9 repelling beads joined by 11 springs

Classical beads a to i move in three dimensions. Each of the springs ab, bc, bg, cd, cf, ch, de, ef, ei, fg, fh has the energy r²/2, and each of the 36 pairs of beads adds −ln r, r being their distance. Springs can cross. Enclose the lowest energy E₀.

Bounds are rounded outwards (lower ones down, upper ones up), the best c down, and energies in other dimensions up. Gaps come from the printed bounds.

For any w > 0, −ln r ≥ m(w) − wr²/2 with m = (1 + ln w)/2, and equality at w = 1/r². Giving each pair a weight w leaves Σ m(w) plus a quadratic form in the positions, with the matrix Ω = L − L(w), where L is the springs' graph Laplacian and L(w) that of the weights. So Ω ⪰ 0 proves E₀ ≥ Σ m(w).

Equal weights. The degrees are 1, 3, 4, 2, 3, 4, 2, 2, 1, and det(λ − L) = λ(λ⁴ − 11λ³ + 37λ² − 43λ + 13)(λ⁴ − 11λ³ + 41λ² − 59λ + 27). Its lowest nonzero root, 0.4615, must cover the eigenvalue 9w of L(w), so w = 0.05127 (rounded down) and E₀ ≥ −35.48.

Paths. There are 11, 14, 8, 2, 1 pairs at graph distances D = 1, 2, 3, 4, 5. Try w = c/D². By Cauchy–Schwarz a pair's r² is at most D times the sum of r² along a shortest path, so it loads each spring there by c/D, shared equally among such paths. The loads, divided by c, are
bc ef: 1 + 4/2 + (7/2)/3 + (4/3)/4 + (2/3)/5 = 4.6333
cd fg: 1 + 3/2 + (5/2)/3 + (2/3)/4 + (1/3)/5 = 3.5667
ab ei: 1 + 2/2 + 3/3 + 1/4 + 1/5 = 3.45
cf: 1 + 2/2 + (5/3)/3 + (2/3)/4 + (1/3)/5 = 2.7889
bg de: 1 + 2/2 + (7/6)/3 + (2/3)/4 + (1/3)/5 = 2.6222
ch fh: 1 + 2/2 + 1/3 = 2.3333
Loads up to 1 keep Ω ⪰ 0, so c ≈ 0.2158. The unrounded c gives m ≈ −0.2666, −0.9598, −1.3653, −1.6529, −1.8761 and E₀ ≥ −32.48. Testing Ω directly allows c = 0.3026, for −26.40.

Free weights. E is convex in the Gram matrix of the beads, so its minimum in 8 dimensions is easy to find, and its unrounded distances give the best w, here rounded down.
pairs | D | r | w | m
ab ei | 1 | 1.875 | 0.284 | −0.1294
bc ef | 1 | 2.390 | 0.175 | −0.3715
bg de | 1 | 1.444 | 0.479 | 0.1320
cd fg | 1 | 2.052 | 0.237 | −0.2198
cf | 1 | 1.180 | 0.718 | 0.3344
ch fh | 1 | 1.334 | 0.561 | 0.2110
ac fi | 2 | 4.223 | 0.056 | −0.9412
ag di | 2 | 3.152 | 0.1 | −0.6513
bd eg | 2 | 4.329 | 0.0533 | −0.9659
bf ce | 2 | 3.100 | 0.104 | −0.6317
bh eh | 2 | 3.152 | 0.1 | −0.6513
cg df | 2 | 1.913 | 0.273 | −0.1491
dh gh | 2 | 2.489 | 0.161 | −0.4132
ad gi | 3 | 6.130 | 0.0266 | −1.3134
af ci | 3 | 4.973 | 0.0404 | −1.1045
ah hi | 3 | 4.921 | 0.0412 | −1.0947
be | 3 | 5.316 | 0.0353 | −1.1719
dg | 3 | 3.659 | 0.0747 | −0.7971
ae bi | 4 | 7.171 | 0.0194 | −1.4712
ai | 5 | 9.018 | 0.0122 | −1.7032
Ω has the diagonal 0.42, 1.75, 1.836, 0.595, 1.75, 1.836, 0.595, 0.274, 0.42, and exact elimination finds only the positive pivots 0.420, 0.530, 0.824, 0.09, 0.09, 1.34, 0.002, 0.001. So E₀ ≥ −22.869. Weights of 14 digits (<0.01 s) give −22.830666, and with the best of 150 descents in 3D,
−22.830666 ≤ E₀ ≤ −22.830665.

Relative to the spring energy, which the virial theorem fixes at 18, the gap is 70% with equal weights, 54% with paths, 20% with the best c and under 0.0001% with free weights. The relaxed optimum spans 3 dimensions (numerically), with Σx² = 59.9, 3.01, 2.24 along its principal axes. The best energies found in 1D (−20.9657) and in 2D (−22.5460) obey the same bound.